An electron in a quarter disc with a harmonic potential and a Neumann wall: Temple and Lehmann bounds

In effective atomic units, H = −½∇² + 0.03125r² acts in the 2D continuum region r < 3, 0 < φ < π/2, with ∂ψ/∂r = 0 at r = 3 and ψ = 0 on the flat part of the boundary. Enclose E, the lowest level with the angular factor sin 2φ. Levels are counted within that sector.

Bounds, including intermediate ones, are rounded outwards (lower ones down, upper ones up). Gaps and percentages come from the printed numbers.

If E < ρ ≤ E₂, the second level, then (H − E)(H − ρ) ≥ 0. That gives Temple's E ≥ ⟨H⟩ − variance/(ρ − ⟨H⟩) whenever ⟨H⟩ < ρ. Since 0.03125r² ≥ 0, and the second level without it is at least 2.498, E₂ ≥ 2.498. Rounding down, take ρ = 2.4.

The angular factor is an eigenfunction of the angular Laplacian with eigenvalue −4. Put r = 3x and write the radial function as r² f(x). On 0 < x < 1,
  Hf = [−16x f″ − 80f′ + 81x³ f]/(288x).
The measure is x⁵ dx, and f needs f′(1) = −2f(1). The first three basis functions are
  f₁ = 2 − x²,  Hf₁ = 2/3 + (9/16)x² − (9/32)x⁴
  f₂ = 3x² − 2x⁴,  Hf₂ = −2 + (32/9)x² + (27/32)x⁴ − (9/16)x⁶
  f₃ = 4x⁴ − 3x⁶,  Hf₃ = −(64/9)x² + 10x⁴ + (9/8)x⁶ − (27/32)x⁸
i, j | ⟨fᵢ, fⱼ⟩ | ⟨fᵢ, Hfⱼ⟩ | ⟨Hfᵢ, Hfⱼ⟩
1, 1 | 4/15 | 1097/5760 | 54673/387072
1, 2 | 13/60 | 2171/13440 | 31243/221184
2, 2 | 13/70 | 4967/30240 | 75139/331776
1, 3 | 19/105 | 2497/17920 | 1082759/7741440
2, 3 | 9/56 | 11009/69120 | 3353309/11612160
3, 3 | 1/7 | 20369/120960 | 3936377/9123840

Alone, f₁ has ⟨H⟩ = 1097/1536 ≈ 0.71419 and variance 0.01961. Subtracting 0.01961/1.686 ≈ 0.01163 gives E ≥ 0.7025.
The 2×2 secular equation ε² − 3.55620ε + 2.01186 ≈ 0 has roots 0.70583 and 2.8504 (rounded up), so E ≤ 0.70583. Lehmann's vector, which maximizes the Temple bound, is near
  f = 5f₁ − f₂ = 10 − 8x² + 2x⁴,
  Hf = 16/3 − (107/144)x² − (9/4)x⁴ + (9/16)x⁶,
with ⟨H⟩ = 400403/566784 ≈ 0.706447 and variance 0.001418. Subtracting 0.001418/1.694 ≈ 0.000837 gives E ≥ 0.705610.
The 3×3 secular equation ε³ − 10.3845ε² + 25.3261ε − 13.0526 ≈ 0 has roots 0.70572, 2.6204 and 7.0585 (rounded up), so E ≤ 0.70572. Lehmann's vector is near
  f = 50f₁ − 17f₂ + 3f₃ = 100 − 101x² + 46x⁴ − 9x⁶,
  Hf = 202/3 − (3863/72)x² + (51/32)x⁴ + (207/16)x⁶ − (81/32)x⁸,
with ⟨H⟩ ≈ 0.7057149278 and variance 1.15516e-5. Subtracting 1.15516e-5/1.69429 ≈ 0.0000068180 gives E ≥ 0.70570810.

More polynomials close the gap, which is given relative to Δ = E₂ − E ≈ 1.90:
functions | Ritz upper | Temple with Ritz's vector | Lehmann lower | gap/Δ | seconds
1 | 0.715 | 0.702 | 0.702 | 0.0068 | 0.001
2 | 0.70583 | 0.70536 | 0.70562 | 1.1e-4 | 0.002
3 | 0.7057123 | 0.7057053 | 0.7057083 | 2.1e-6 | 0.004
4 | 0.705711447 | 0.705711394 | 0.705711414 | 1.7e-8 | 0.004

The lower bound that each floor gives, with three functions (the last is min Hψ/ψ for a polynomial with one node):
floor | ρ | Lehmann
potential's minimum | 2.498 | 0.70570899
local energy | 2.6 | 0.70571089
At ρ = 2.4, raising the lower bound from 0.7057083 to 0.705711414 closes 78% of the 3-function gap.

Local-energy bounds on the same level with ∂ψ/∂r = −σψ at r = 3:
σ | lower | upper
0 | 0.7057 | 0.7058
0.3 | 0.8510 | 0.8511
3 | 1.3284 | 1.3285
∞ (ψ = 0) | 1.5793 | 1.5794